Two electrons in a plane and a fixed charge of −2 in a trap: a lower bound from the local energy, built term by term

Electrons 1 and 2 move in the xy plane around a fixed centre of charge −2. Their distances from it are a and b, and from each other u, and ∇ acts on the coordinates of both. A harmonic trap of frequency 1.5 pulls both towards the centre. E is the ground-state energy. In atomic units
  H = −∇²/2 + V, with V = 2/a + 2/b + 1/u + 9a²/8 + 9b²/8.
A large variational calculation gives E ≈ 9.50438 (computed). The task is to prove a lower bound without a basis set.

The configurations are |a − b| ≤ u ≤ a + b. The cosines of the triangle's angles at 1, 2 and the centre are c₁ = (a² + u² − b²)/(2au), c₂ = (b² + u² − a²)/(2bu) and c = (a² + b² − u²)/(2ab). The lowest state is unique and has no nodes, so it is a function of a, b and u that is symmetric in a and b. With Δ = ∇²,
  |∇a|² = 1, |∇b|² = 1, |∇u|² = 2, ∇a·∇b = 0, ∇a·∇u = c₁, ∇b·∇u = c₂, Δa = 1/a, Δb = 1/b, Δu = 2/u.

The local energy of φ = exp(−S) is
  W = Hφ/φ = V + ΔS/2 − |∇S|²/2.
For any state ψ of this form, integration by parts gives ⟨ψ|H − W|ψ⟩ = ∫|∇ψ − ψ∇φ/φ|²/2 ≥ 0, so E ≥ inf W (Barta's inequality). Here S must be finite inside the region. It may have cusps, but no kink across a surface, which would add a delta function to W. W is concave in the coefficients of S, so optimizing them is a convex problem with one constraint for each configuration, and only a few constraints are active. Adding a multiple of f to S changes W at the rate Δf/2 − ∇S·∇f. It can raise the best bound by at most its coefficient times the sum of these rates, weighted by the active constraints' Lagrange multipliers. Limits are for ε → 0⁺. Where W diverges, the constraint is that its leading coefficient is not negative, and the rates are those of that coefficient. The rates use the printed coefficients. Multipliers and optimized values are only computed. The multipliers add up to 1, apart from those where W diverges, and negligible ones are left out. “Proved” means that W ≥ the bound, with its denominators cleared, was verified rigorously for all configurations by Bernstein subdivision. Proved bounds are rounded down, and the gaps and their percentages come from the bounds and E as printed.

Start with S = α(a + b) + βu + γ(a² + b²), for which
  W = (α + 4)/(2a) + (α + 4)/(2b) + (β + 1)/u + 4γ − β² + 9a²/8 + 9b²/8 − (α + 2γa)²/2 − (α + 2γb)²/2 − βc₁(α + 2γa) − βc₂(α + 2γb).
With γ = 0.75, β = −0.3 and α = −0.8, E ≥ 8.62 is proved, which leaves a gap of 0.88 to the computed E.
At the optimum, the active constraints are:
  (1) a = 1.05, b = 1.05, u = 1.72 (110° apart as seen from the centre): multiplier 1
  (2) a = 2/ε, b = 1/ε, u = 1/ε (both far away, in line on the same side of the centre): ε²W → 45/8 − 10γ², multiplier 0.13
Constraint (1) lies on a = b, where
  W = −β²(4b² − u²)/(4b²) + (α + 4)/b + (β + 1)/u + 4γ + 9b²/4 − (α + 0.5βu/b + 2γb)².

Each new term comes from a scan of simple ones, with constants sized from the variational wave function. Every candidate in turn is added, with all the coefficients roughly optimized, and one is picked by how much of the gap it closes, with a penalty for a long Δf. The other candidates shown are sampled afterwards, favouring those that gain, but leaving out any that beat it or nearly tie. Pairs of the candidates shown are tried too, though some may be skipped. A pair is kept only if it looks clearly better than those tried that include the term picked and have no tiny coefficient. The search also tries dropping a term that it added earlier, or changing any constant in it. These tries are reported only when they are adopted.

Round 1. About 120 candidates are tried for a term δf, including these:
  f = abu/(2 + a + b + u)².
  f = au/(a + u) + bu/(b + u).
  f = au/(10 + a + u) + bu/(10 + b + u).
  f = a²/(1 + a) + b²/(1 + b), Δf = 4/(1 + a) − 5a/(1 + a)² + 2a²/(1 + a)³ + 4/(1 + b) − 5b/(1 + b)² + 2b²/(1 + b)³.
  f = (a − u)²/(1 + a + u) + (b − u)²/(1 + b + u).
The rates are left out, because not all their weighted sums are reliable.
With all the coefficients optimized again:
  f | best δ | bound
  abu/(2 + a + b + u)² | −2.9 | 8.69
  au/(a + u) + bu/(b + u) | −0.37 | 8.70
  au/(10 + a + u) + bu/(10 + b + u) | 2.9 | 8.80
  a²/(1 + a) + b²/(1 + b) | 3.0 | 9.27
  (a − u)²/(1 + a + u) + (b − u)²/(1 + b + u) | 0.097 | 8.69
Keep a²/(1 + a) + b²/(1 + b), so that S = α(a + b) + βu + γ(a² + b²) + δ(a²/(1 + a) + b²/(1 + b)).
With δ = 3.03, γ = 0.75, β = −0.23 and α = −3.36, E ≥ 9.26 is proved, which leaves a gap of 0.24.
At the optimum, the active constraints are:
  (1) a = 1.05, b = 1.01, u = 2.06 (in line on opposite sides of the centre): multiplier 0.47
  (2) a = 1.66, b = 1.66, u = 1.8 (66° apart as seen from the centre): multiplier 0.28
  (3) a = 1.36, b = 0.42, u = 1.78 (in line on opposite sides of the centre): multiplier 0.25
  (4) a = 2/ε, b = 1/ε, u = 1/ε (both far away, in line on the same side of the centre): ε²W → 45/8 − 10γ², multiplier 0.012

Round 2. About 110 candidates are tried for a term ηf, including these:
  f = ln(2 + a² + u²) + ln(2 + b² + u²), Δf = 12/(2 + a² + u²) − 4a²/(2 + a² + u²)² − 8u²/(2 + a² + u²)² − 8auc₁/(2 + a² + u²)² + 12/(2 + b² + u²) − 4b²/(2 + b² + u²)² − 8u²/(2 + b² + u²)² − 8buc₂/(2 + b² + u²)².
  f = (b − u)²/(3 + a) + (a − u)²/(3 + b).
  f = (a − u)²/(1 + a + u)² + (b − u)²/(1 + b + u)².
  f = ln(2 + a − b + u) + ln(2 − a + b + u), Δf = 1/(a(2 + a − b + u)) − 1/(b(2 + a − b + u)) + 2/(u(2 + a − b + u)) − 2(2 + c₁ − c₂)/(2 + a − b + u)² − 1/(a(2 − a + b + u)) + 1/(b(2 − a + b + u)) + 2/(u(2 − a + b + u)) − 2(2 − c₁ + c₂)/(2 − a + b + u)².
  f = ln(20 + a² + u²) + ln(20 + b² + u²), Δf = 12/(20 + a² + u²) − 4a²/(20 + a² + u²)² − 8u²/(20 + a² + u²)² − 8auc₁/(20 + a² + u²)² + 12/(20 + b² + u²) − 4b²/(20 + b² + u²)² − 8u²/(20 + b² + u²)² − 8buc₂/(20 + b² + u²)².
With all the coefficients optimized again:
  f | rates at (1), (2), (3), (4) | weighted sum | best η | bound
  ln(2 + a² + u²) + ln(2 + b² + u²) | −0.095, −1.9, 1.3, 0 | −0.25 | −0.10 | 9.292
  (b − u)²/(3 + a) + (a − u)²/(3 + b) | −0.012, 0.86, −0.23, 0 | 0.18 | no gain (meaning under about 1% of what is left to gain)
  (a − u)²/(1 + a + u)² + (b − u)²/(1 + b + u)² | 0.037, 0.20, −0.51, 0 | −0.054 | −0.23 | 9.282
  ln(2 + a − b + u) + ln(2 − a + b + u) | −0.25, −0.73, 0.71, 0 | −0.14 | −1.0 | 9.381
  ln(20 + a² + u²) + ln(20 + b² + u²) | 0.18, −0.42, 0.52, 0 | 0.097 | 0.51 | 9.314
Keep ln(2 + a − b + u) + ln(2 − a + b + u), so that S = α(a + b) + βu + γ(a² + b²) + δ(a²/(1 + a) + b²/(1 + b)) + η(ln(2 + a − b + u) + ln(2 − a + b + u)).
With η = −1, δ = 2.3, γ = 0.74, β = 0.12 and α = −2.65, E ≥ 9.377 is proved, which leaves a gap of 0.13.
At the optimum, the active constraints are:
  (1) a = 1.61, b = 0.6, u = 2.21 (in line on opposite sides of the centre): multiplier 0.62
  (2) a = 1.235, b = 1.195, u = 2.43 (in line on opposite sides of the centre): multiplier 0.24
  (3) a = 1.46, b = 1.46, u = 0.69 (27° apart as seen from the centre): multiplier 0.14

Round 3. About 110 candidates are tried for a term ζf, including these:
  f = b(a − u)/(10 + a + u) + a(b − u)/(10 + b + u).
  f = u/(2 + a + b), Δf = 2/(u(2 + a + b)) − 2(c₁ + c₂)/(2 + a + b)² − u/(a(2 + a + b)²) − u/(b(2 + a + b)²) + 4u/(2 + a + b)³.
  f = au + bu, Δf = 2a/u + u/a + 2b/u + u/b + 2c₁ + 2c₂.
  f = (a − b)²/(5 + u), Δf = 2(a − b)/(a(5 + u)) − 2(a − b)/(b(5 + u)) + 4/(5 + u) − 2(a − b)²/(u(5 + u)²) + 4(a − b)(c₂ − c₁)/(5 + u)² + 4(a − b)²/(5 + u)³.
  f = (a − b)²/(1 + a + b), Δf = 2(a − b)/(a(1 + a + b)) − 2(a − b)/(b(1 + a + b)) + 4/(1 + a + b) − (a − b)²/(a(1 + a + b)²) − (a − b)²/(b(1 + a + b)²) + 4(a − b)²/(1 + a + b)³.
  f = (b − u)/(1 + a) + (a − u)/(1 + b), Δf = 1/(b(1 + a)) − 2/(u(1 + a)) − (b − u)/(a(1 + a)²) + 2c₁/(1 + a)² + 2(b − u)/(1 + a)³ + 1/(a(1 + b)) − 2/(u(1 + b)) − (a − u)/(b(1 + b)²) + 2c₂/(1 + b)² + 2(a − u)/(1 + b)³.
  f = au/(a + b + u) + bu/(a + b + u), Δf = (2a³b − 2a³u + 4a²b² − 2a²bu + 2a²u² + 2ab³ − 2ab²u + au³ − 2b³u + 2b²u² + bu³)/(abu(a + b + u)²).
With all the coefficients optimized again:
  f | rates at (1), (2), (3) | weighted sum | best ζ | bound
  b(a − u)/(10 + a + u) + a(b − u)/(10 + b + u) | 0.14, 0.014, −0.86 | −0.030 | no gain
  u/(2 + a + b) | −0.15, −0.19, 0.46 | −0.074 | −0.69 | 9.417
  au + bu | 3.0, −1.3, 5.1 | 2.3 | 0.017 | 9.407
  (a − b)²/(5 + u) | −0.51, 0.27, 0.35 | −0.20 | −0.12 | 9.398
  (a − b)²/(1 + a + b) | −1.1, 0.58, 0.51 | −0.47 | −0.060 | 9.404
  (b − u)/(1 + a) + (a − u)/(1 + b) | 0.50, 0.65, −2.0 | 0.19 | 0.13 | 9.396
  au/(a + b + u) + bu/(a + b + u) | 0.12, −0.34, 0.91 | 0.12 | 0.41 | 9.401
Keep u/(2 + a + b), so that S = α(a + b) + βu + γ(a² + b²) + δ(a²/(1 + a) + b²/(1 + b)) + η(ln(2 + a − b + u) + ln(2 − a + b + u)) + ζu/(2 + a + b).
With ζ = −0.69, η = −0.85, δ = 2.4, γ = 0.748, β = 0.195 and α = −2.825, E ≥ 9.414 is proved, which leaves a gap of 0.090.

So far, S = −2.825(a + b) + 0.195u + 0.748(a² + b²) + 2.4(a²/(1 + a) + b²/(1 + b)) − 0.85(ln(2 + a − b + u) + ln(2 − a + b + u)) − 0.69u/(2 + a + b)
gives E ≥ 9.414. The gap is 10% of the first one. Optimized, all the terms give 9.417, and leaving out one that was added earlier would give:
  without a²/(1 + a) + b²/(1 + b): 8.96
  without ln(2 + a − b + u) + ln(2 − a + b + u): 9.309

The search went further. Those steps are left out, as each gained little or was not proved, but they did lead to a better bound. The best one proved is E ≥ 9.421, which leaves a gap of 0.083, and comes from
  S = −2.821(a + b) + 0.18u + 0.74(a² + b²) + 2.4(a²/(1 + a) + b²/(1 + b)) − 1.2(ln(2 + a − b + u) + ln(2 − a + b + u)) − 0.18u/(2 + a + b) + 0.2(au/(a + u) + bu/(b + u)).